Hydrogen in a spherical cavity with a harmonic potential and a Neumann wall: Temple and Lehmann bounds

In atomic units, H = −½∇² − 1/r + 32r² acts in the 3D continuum region r < 0.5, with ∂ψ/∂r = 0 at r = 0.5. Enclose E, the lowest level with ℓ = 0. Levels are counted within that sector.

Bounds, including intermediate ones, are rounded outwards (lower ones down, upper ones up). Gaps and percentages come from the printed numbers.

If E < ρ ≤ E₂, the second level, then (H − E)(H − ρ) ≥ 0. That gives Temple's E ≥ ⟨H⟩ − variance/(ρ − ⟨H⟩) whenever ⟨H⟩ < ρ. A polynomial with one node whose local energy Hψ/ψ is proved to exceed 37.2 shows that E₂ does too. Rounding down, take ρ = 37.

Put r = ½x and write the radial function as f(x). On 0 < x < 1,
  Hf = [−2x f″ − 4f′ − (2 − 8x³)f]/x.
The measure is x² dx, and f needs f′(1) = 0. The first three basis functions are
  f₁ = 1,  Hf₁ = −2/x + 8x²
  f₂ = 2x − x²,  Hf₂ = −8/x + 8 + 2x + 16x³ − 8x⁴
  f₃ = 3x² − 2x³,  Hf₃ = −36 + 42x + 4x² + 24x⁴ − 16x⁵
i, j | ⟨fᵢ, fⱼ⟩ | ⟨fᵢ, Hfⱼ⟩ | ⟨Hfᵢ, Hfⱼ⟩
1, 1 | 1/3 | 3/5 | 36/7
1, 2 | 3/10 | 29/42 | 508/45
2, 2 | 29/105 | 313/315 | 19256/693
1, 3 | 4/15 | 51/70 | 1478/105
2, 3 | 1/4 | 359/315 | 106094/3465
3, 3 | 29/126 | 548/385 | 229652/5005

Alone, f₁ has ⟨H⟩ = 9/5 ≈ 1.8000 and variance 12.19. Subtracting 12.19/35.2 ≈ 0.3463 gives E ≥ 1.453.
The 2×2 secular equation 273ε² − 10934ε + 15801 = 0 has roots 1.5015 and 38.550 (rounded up), so E ≤ 1.5015. Lehmann's vector, which maximizes the Temple bound, is near
  f = 4f₁ − f₂ = 4 − 2x + x²,
  Hf = −8 − 2x + 32x² − 16x³ + 8x⁴,
with ⟨H⟩ = 1597/1011 ≈ 1.5796 and variance 3.662. Subtracting 3.662/35.42 ≈ 0.1034 gives E ≥ 1.476.
The 3×3 secular equation ε³ − 166.4766ε² + 5035.082ε − 7134.560 ≈ 0 has roots 1.4897, 37.596 and 127.40 (rounded up), so E ≤ 1.4897. Lehmann's vector is near
  f = 25f₁ − 6f₂ − 4f₃ = 25 − 12x − 6x² + 8x³,
  Hf = −2/x + 96 − 180x + 184x² − 96x³ − 48x⁴ + 64x⁵,
with ⟨H⟩ = 469137/314017 ≈ 1.49399 and variance 0.1575. Subtracting 0.1575/35.51 ≈ 0.00444 gives E ≥ 1.48955.

More polynomials close the gap, which is given relative to Δ = E₂ − E ≈ 35.8:
functions | Ritz upper | Temple with Ritz's vector | Lehmann lower | gap/Δ | seconds
1 | 1.81 | 1.45 | 1.45 | 0.010 | 0.002
2 | 1.502 | 1.445 | 1.476 | 7.3e-4 | 0.002
3 | 1.48969 | 1.48904 | 1.48956 | 3.6e-6 | 0.003
4 | 1.489635 | 1.489621 | 1.489623 | 3.4e-7 | 0.005
6 | 1.48963397 | 1.48963375 | 1.48963384 | 3.6e-9 | 0.008

At ρ = 37, raising the lower bound from 1.48956 to 1.48963384 closes 57% of the 3-function gap.

The sector's lowest level of H + g/r is concave in g, with slope ⟨1/r⟩. Local-energy bounds put it above 1.8174 at g = 0.1, above 1.1601 at g = −0.1 and below 1.4897 at g = 0. The two chords give 3.277 ≤ ⟨1/r⟩ ≤ 3.296.